Densest packings on the star lattice that avoid given separations

The infinite star lattice has sites (0,−5), (−5,0), (5,0), (3,1), (1,3), (0,5), repeated with periods (4,4) and (−4,8), with metric R² = x² + xy + y². Each site has an occupation n = 0 or 1. Pairs fall into symmetry classes, and no two particles may form a pair of an excluded class.

class | R² | example | pairs per site
1 | 3 | (5,0) to (3,1) | 1
3 | 13 | (5,0) to (1,3) | 2
4 | 25 | (5,0) to (0,5) | 1
6 | 28 | (5,0) to (−1,4) | 1
7 | 39 | (−4,1) to (1,3) | 2

Bound the greatest density θ of this hard-core gas, over all configurations, when the excluded classes are {3, 4}, {1, 3, 4}, {1, 3, 4, 6} or {1, 3, 4, 6, 7}.

An inequality that holds in every state of a small cluster can be averaged over all the cluster's symmetry images. That makes it a linear constraint on θ = ⟨n⟩ in any configuration, periodic or not. Below, a, b, c, … are the values on a cluster's sites, in order, and brackets give the classes of their pairs.

Excluding {3, 4}.
On the pair a (5,0), b (1,3) [excluded], ⟨(1−a)(1−b)⟩ = 1 − 2θ ≥ 0. Hence θ ≤ 1/2.
With particles only where x − y ≡ 2 mod 3 (6-site cell), θ = 1/2 is attained.

Excluding {1, 3, 4}.
On the equilateral triangle a (4,−1), b (5,0), c (3,1) [all pairs excluded], only one particle fits, so 1 − 3θ ≥ 0. Hence θ ≤ 1/3.
With particles only where x ≡ 0 mod 2 (6-site cell), θ = 1/3 is attained.

Excluding {1, 3, 4, 6}.
On a (0,−5), b (5,−5), c (1,−4), d (3,−4), e (−1,−3), f (4,−3), g (−3,−1), k (4,−1), l (9,−1), m (−5,0), o (5,0), p (−4,1), r (3,1), s (8,1), t (−4,3), u (1,3), v (−3,4), w (−1,4), β (−5,5), γ (0,5), add these lines, whose means follow the arrows:
  −(a + b + c + d + e + f + g + m + p + t + u + v + w + β + γ) − 2(k + o + r) → −21θ
  fp + gu − (bl + sγ) → 0, in a further class 8′, with R² = 48
Over 439 allowed states the least sum is −4, so 4 − 21θ ≥ 0. Hence θ ≤ 4/21.
With particles only at (8,−11), (8,−9), (0,−7), (0,−5), (−8,−3), (11,−3), (−8,−1), (17,0), (19,0), (3,1), (1,3), (7,5), (5,7), (−11,8), (−9,8), (−4,13), (0,17), (0,19), with periods (16,16), (−16,32) (96-site cell), θ = 3/16, which is 1/336 short.

Excluding {1, 3, 4, 6, 7}. The bound θ ≤ 4/21 still holds.
With the same packing, θ = 3/16, which is 1/336 short.

excluded classes | sites in the largest cluster that the bound uses | upper bound | packing's density | gap relative to that density
{3, 4} | 2 | 1/2 | 1/2 | 0
{1, 3, 4} | 3 | 1/3 | 1/3 | 0
{1, 3, 4, 6} | 20 | 4/21 | 3/16 | 1.6%
{1, 3, 4, 6, 7} | 20 | 4/21 | 3/16 | 1.6%